Lattice gas on the hcp lattice, with a hard core, V₅, V₆, V₇ and V₈

The infinite hcp lattice consists of the integer points (x, y, z) with x − y ≡ 0 mod 3 for even z and x − y ≡ 1 mod 3 for odd z, with metric R² = x² + xy + y² + 2z². Each site has an occupation n = 0 or 1, and H = Σ V nᵢnⱼ, counting each pair once, with couplings labelled by symmetry class. No two particles may form a pair of class 1, 1′, 2, 3, 4 or 4′.

class | R² | example | pairs per site
1 | 3 | (0,0,0) to (1,1,0), Δz = 0 | 3
1′ | 3 | (0,0,0) to (1,0,1), Δz = ±1 | 3
2 | 6 | (0,0,0) to (0,2,1) | 3
3 | 8 | (0,0,0) to (0,0,2) | 1
4 | 9 | (0,0,0) to (2,1,1), Δz = ±1 | 6
4′ | 9 | (0,0,0) to (3,0,0), Δz = 0 | 3
5 | 11 | (0,0,0) to (1,1,2) | 6
6 | 12 | (0,0,0) to (2,2,0) | 3
7 | 15 | (0,0,0) to (1,3,1) | 6
8 | 17 | (0,0,0) to (3,0,2) | 6

Bound the least energy per site E₀ at each density θ from 0 to close packing, for (V₅, V₆, V₇, V₈) = (4, −2, 3, 1), (−20, 19, 5, 9) and (3, 1, 2, 2).

With spatial averages θ = ⟨n⟩ and P = ⟨nᵢnⱼ⟩, the energy per site is E = 6V₅P₅ + 3V₆P₆ + 6V₇P₇ + 6V₈P₈. An inequality that holds in every state of a small cluster can be averaged over all the cluster's symmetry images. That makes it a linear constraint on these moments in any configuration, periodic or not. Below, a, b, c, … are the values on a cluster's sites, in order, and brackets give the classes of their pairs. Coexisting domains of two structures attain the chord between their points (θ, E). Kanamori's method proves a chord to be E₀ by writing E minus the chord as a sum of nonnegative terms.

For (4, −2, 3, 1), E = 24P₅ − 6P₆ + 18P₇ + 6P₈. A search of periodic cells suggests these structures, with moments (θ, P₅, P₆, P₇, P₈):
I: the empty lattice; (0, 0, 0, 0, 0); E = 0
II: particles only at (0,0,0), (1,3,3), with periods (2,2,0), (−2,4,0), (0,0,6) (24-site cell, space group Cmcm); (1/12, 0, 1/12, 0, 0); E = −1/2
III: particles only at (0,0,0), with periods (1,1,2), (1,1,−2), (−2,4,0) (8-site cell, space group Fmm2); (1/8, 1/24, 1/8, 0, 1/24); E = 1/2

On the pair a (0,0,0), b (2,2,0) [in class 6], L₁ = ⟨a(1−b)⟩ = θ − P₆ ≥ 0.
Chord I–II is exact, as E + 6θ = 6L₁ + 24P₅ + 18P₇ + 6P₈ ≥ 0.
On the triangle a (0,0,0), b (2,2,0), c (0,3,2) [bc in class 5; ab in 6; ac in 8], the integer N = a−b+c has ⟨N⟩ = θ and ⟨N²⟩ = 3θ − 2P₅ − 2P₆ + 2P₈, so N(N−1) ≥ 0 gives L₂ = θ − P₅ − P₆ + P₈ ≥ 0.
On a (2,−1,0), b (0,0,0), c (1,1,0), d (−1,2,0), e (0,−1,1), f (1,0,1), g (−1,1,1), k (2,1,1), l (0,2,1), m (2,−1,2), o (0,0,2), p (1,1,2), r (−1,2,2) [65 pairs excluded; ao, ap, bm, bp, br, cm, co, cr, do, dp in 5; ek in 6; ar, dm in 8], N = a+b+c+d+e+f+g+k+l+m+o+p+r has ⟨N⟩ = 13θ and ⟨N²⟩ = 13θ + 20P₅ + 2P₆ + 4P₈, so (N−1)(N−2) ≥ 0 gives L₃ = 1 − 13θ + 10P₅ + P₆ + 2P₈ ≥ 0.
Chord II–III is exact, as E − (24θ − 5/2) = (15/2)L₁ + L₂ + (5/2)L₃ + 18P₇ ≥ 0.
On the tetrahedron a (0,0,0), b (3,0,0), c (1,1,0), d (2,−1,2) [ab, ac, bc excluded; ad, bd, cd in 5], N = a+b+c−d has ⟨N⟩ = 2θ and ⟨N²⟩ = 4θ − 6P₅, so N(N−1) ≥ 0 gives L₄ = θ − 3P₅ ≥ 0.
On the tetrahedron a (0,0,0), b (1,1,0), c (0,3,0), d (3,0,2) [ab, ac, bc excluded; bd in 5; ad, cd in 8], N = a+b+c−d has ⟨N⟩ = 2θ and ⟨N²⟩ = 4θ − 2P₅ − 4P₈, so N(N−1) ≥ 0 gives L₅ = θ − P₅ − 2P₈ ≥ 0.
Also 1/8 − θ = (1/8)L₁ + (1/8)L₃ + (3/8)L₄ + (1/8)L₅, so III is close-packed.

So at chemical potential μ the ground state has θ = 1/12 for −6 < μ < 24. A linear program at fixed θ also bounds E₀, starting from the range that the one-site moment leaves each term alone (Fréchet's inequalities). The table gives its bound at the θ of II and III as larger clusters are admitted, and the worst gap there, relative to |E| = 1/2 of II.

θ | 1/12 | 1/8 | gap
each term alone (Fréchet) | −1/2 | −3/4 | 250%
plus L on ≤ 3 sites | −1/2 | −3/4 | 250%
plus L on ≤ 4 sites | −1/2 | −3/4 | 250%
plus L on ≤ 13 sites | −1/2 | 1/2 | 0

For (−20, 19, 5, 9), E = −120P₅ + 57P₆ + 30P₇ + 54P₈. The candidates are:
I: θ = 0, E = 0
IV: particles only at (1,0,1), with periods (1,1,2), (1,1,−2), (−4,5,0) (12-site cell, space group Cm); (1/12, 1/36, 1/36, 0, 0); E = −7/4
V: particles only where 6x + 4y + 5z ≡ 0, 7 mod 20 (20-site cell, space group P-1); (1/10, 1/30, 1/30, 1/60, 0); E = −8/5
III: θ = 1/8, E = 35/8

On a (2,−1,0), b (0,0,0), c (3,0,0), d (−1,2,0), e (2,2,0), f (0,3,0), g (1,1,2) [ab, ac, ad, ae, bc, bd, bf, ce, cf, de, df, ef excluded; ag, bg, cg, dg, eg, fg in 5; af, be, cd in 6], N = a+b+c+d+e+f−g has ⟨N⟩ = 5θ and ⟨N²⟩ = 7θ − 12P₅ + 6P₆, so N(N−1) ≥ 0 gives L₆ = θ − 6P₅ + 3P₆ ≥ 0.
Chord I–IV is exact, as E + 21θ = 2L₄ + 19L₆ + 30P₇ + 54P₈ ≥ 0.
On a (1,−2,0), b (2,−1,0), c (0,0,0), d (3,0,0), e (1,1,0), f (−1,2,0), g (0,3,0), k (2,−2,1), l (0,−1,1), m (3,−1,1), o (1,0,1), p (−1,1,1), r (2,1,1), s (0,2,1), t (1,−2,2), u (2,−1,2), v (0,0,2), w (3,0,2), β (1,1,2), γ (−1,2,2), ζ (2,2,2), add these lines, whose means follow the arrows:
  2(c + u) − (a + e + f + k + l + m + o + p + r + s + t + w + β) → −9θ
  ew + fβ − (bv + dζ + gγ) − 2(cβ + eu) − 3(cγ + du) − 5cu → −16P₅
  ad + af + ks + lr + mp + tw + tγ → 7P₆
  ar + as + dl + dp + fk + fm + kγ + lw + mγ + pw + rt + st → 12P₇
  aβ + cw + et + fu + fζ + gw → 6P₈
  aw + aγ + dt + ft + fw − dγ − 2(cζ + gu) → 0, in a further class 11, with R² = 20
Over 181 allowed states the least sum is −1, so L₇ = 1 − 9θ − 16P₅ + 7P₆ + 12P₇ + 6P₈ ≥ 0.
Chord IV–V is exact, as E − (9θ − 5/2) = (1/3)L₄ + (79/6)L₆ + (5/2)L₇ + 39P₈ ≥ 0.
On a (0,0,0), b (3,0,0), c (−1,2,0), d (2,2,0), e (2,−1,2), f (0,3,2), add:
  e + f → 2θ
  −(ae + be + cf + df) → −4P₅
  −2ef → −2P₆
  af + bf + ce + de → 4P₈
Over 28 allowed states the least sum is 0, so L₈ = θ − 2P₅ − P₆ + 2P₈ ≥ 0.
On a (2,−1,0), b (0,0,0), c (3,0,0), d (1,1,0), e (−1,2,0), f (2,2,0), g (0,3,0), k (1,0,1), l (−1,1,1), m (2,1,1), o (0,2,1), p (1,3,1) [58 pairs excluded; ag, bf, ce, lp in 6; ap, bp, cl, fl in 7], N = a+b+c+d+e+f+g+k+l+m+o+p has ⟨N⟩ = 12θ and ⟨N²⟩ = 12θ + 8P₆ + 8P₇, so (N−1)(N−2) ≥ 0 gives L₉ = 1 − 12θ + 4P₆ + 4P₇ ≥ 0.
On a (1,0,−1), b (2,1,−1), c (0,2,−1), d (2,−1,0), e (0,0,0), f (3,0,0), g (1,1,0), k (−1,2,0), l (2,2,0), m (0,3,0), o (1,0,1), p (2,1,1), r (0,2,1) [69 pairs excluded; ap, ar, bo, br, co, cp in 5; dm, el, fk in 6], N = a+b+c+d+e+f+g+k+l+m+o+p+r has ⟨N⟩ = 13θ and ⟨N²⟩ = 13θ + 12P₅ + 6P₆, so (N−1)(N−2) ≥ 0 gives L₁₀ = 1 − 13θ + 6P₅ + 3P₆ ≥ 0.
Chord V–III is exact, as E − (239θ − 51/2) = 58L₄ + 27L₈ + (15/2)L₉ + 18L₁₀ ≥ 0.
So θ = 1/12 for −21 < μ < 9 and θ = 1/10 for 9 < μ < 239.

For (3, 1, 2, 2), E = 18P₅ + 3P₆ + 12P₇ + 12P₈. The candidates are:
I: θ = 0, E = 0
VI: particles only at (0,0,0), (3,2,3), with periods (5,−1,0), (1,4,0), (0,0,6) (42-site cell, space group P2₁/m); (1/21, 0, 0, 0, 0); E = 0
VII: particles only at (1,0,1), with periods (2,2,0), (2,−4,2), (−2,4,2) (16-site cell, space group Imm2); (1/16, 0, 1/48, 0, 0); E = 1/16
II: θ = 1/12, E = 1/4
III: θ = 1/8, E = 13/8

Chord I–VI is exact, as E = 18P₅ + 3P₆ + 12P₇ + 12P₈ ≥ 0.
On a (1,−2,0), b (2,−1,0), c (0,0,0), d (3,0,0), e (1,1,0), f (−1,2,0), g (0,3,0), k (2,−2,1), l (0,−1,1), m (3,−1,1), o (1,0,1), p (−1,1,1), r (2,1,1), s (0,2,1), t (1,3,1), u (1,−2,2), v (2,−1,2), w (0,0,2), β (3,0,2), γ (1,1,2), ζ (−1,2,2), η (2,2,2), add:
  −(f + β) − 2(b + c + d + e + k + l + m + o + p + r + s + t + v + w + γ + ζ) → −34θ
  2(av + aw + bu + bw + bγ + cu + cv + cγ + cζ + dv + dγ + dη + ev + ew + eζ + eη + gγ + gζ) + bβ + eβ + fw + fγ → 40P₅
  2(df + ks + lr + mp + mt + pt + βζ) + af + uβ → 16P₆
  2(bt + ct + dl + dp + kζ + mζ + tv + tw) + fk + fm + lβ + pβ → 20P₇
  2(bζ + dw + fη + gβ) + cβ + fv → 10P₈
  2dζ − (aβ + fu) → 0, in class 11
  2(kt + lt) − 2(ag + uη) → 0, in a further class 12, with R² = 21
Over 199 allowed states the least sum is −2, so L₁₁ = 1 − 17θ + 20P₅ + 8P₆ + 10P₇ + 5P₈ ≥ 0.
Chord VI–VII is not proved: E − ((21/5)θ − 21/85) = (21/85)L₁₁ + (222/17)P₅ + (87/85)P₆ + (162/17)P₇ + (183/17)P₈ ≥ 0 falls 4/85 short, at moments (1/17, 0, 0, 0, 0) for which no structure was found.
On a (1,0,−1), b (−1,1,−1), c (2,1,−1), d (0,2,−1), e (2,−1,0), f (0,0,0), g (3,0,0), k (1,1,0), l (−1,2,0), m (2,2,0), o (0,3,0), p (1,0,1), r (−1,1,1), s (2,1,1), t (0,2,1) [86 pairs excluded; ar, as, at, bp, bt, cp, ct, dp, dr, ds in 5; eo, fm, gl in 6; bg, bm, gr, mr in 7; bs, cr in 8], N = a+b+c+d+e+f+g+k+l+m+o+p+r+s+t has ⟨N⟩ = 15θ and ⟨N²⟩ = 15θ + 20P₅ + 6P₆ + 8P₇ + 4P₈, so (N−1)(N−2) ≥ 0 gives L₁₂ = 1 − 15θ + 10P₅ + 3P₆ + 4P₇ + 2P₈ ≥ 0.
On a (1,−2,0), b (2,−1,0), c (0,0,0), d (3,0,0), e (1,1,0), f (−1,2,0), g (0,3,0), k (2,−2,1), l (0,−1,1), m (3,−1,1), o (1,0,1), p (4,0,1), r (−1,1,1), s (2,1,1), t (0,2,1), u (1,3,1), v (1,−2,2), w (2,−1,2), β (0,0,2), γ (3,0,2), ζ (1,1,2), η (−1,2,2), κ (0,3,2), add:
  g + κ − (f + p + η) − 2(b + c + d + e + k + l + m + o + r + s + t + u + w + β + γ + ζ) → −33θ
  3(aw + bv) + 2(aβ + bβ + bγ + bζ + cv + cw + cζ + dw + dζ + ew + eβ + eγ + eκ + gζ) + cη + eη + fβ + fζ + fκ + gη → 40P₅
  2(kt + ls + mr + mu + ru) + df + kp + pt + γη − (bg + wκ) → 12P₆
  2(bu + cu + dl + dr + lγ + rγ + uw + uβ) + fk + fm + gp + kη + mη + pκ − (gm + mκ) → 20P₇
  2(cγ + dβ + dκ + gγ) + bη + fw → 10P₈
  cp + pβ − (gl + lκ) → 0, in a further class 9, with R² = 18
  dη + fγ − (bκ + gw) → 0, in class 11
  2(ku + lu) + lp + pr − 3(ag + vκ) → 0, in class 12
Over 237 allowed states the least sum is −2, so L₁₃ = 2 − 33θ + 40P₅ + 12P₆ + 20P₇ + 10P₈ ≥ 0.
Chord VII–II is not proved: E − (9θ − 5/9) = (1/9)L₁₂ + (2/9)L₁₃ + 8P₅ + (64/9)P₇ + (86/9)P₈ ≥ 0 falls 1/18 short, at moments (2/27, 0, 1/27, 0, 0) for which no structure was found.
Chord II–III is exact, as E − (33θ − 5/2) = (1/2)L₃ + (7/2)L₈ + 2L₁₂ + 4P₇ ≥ 0.

The searches whose results were kept took 1 s, with candidate clusters and inequalities already listed.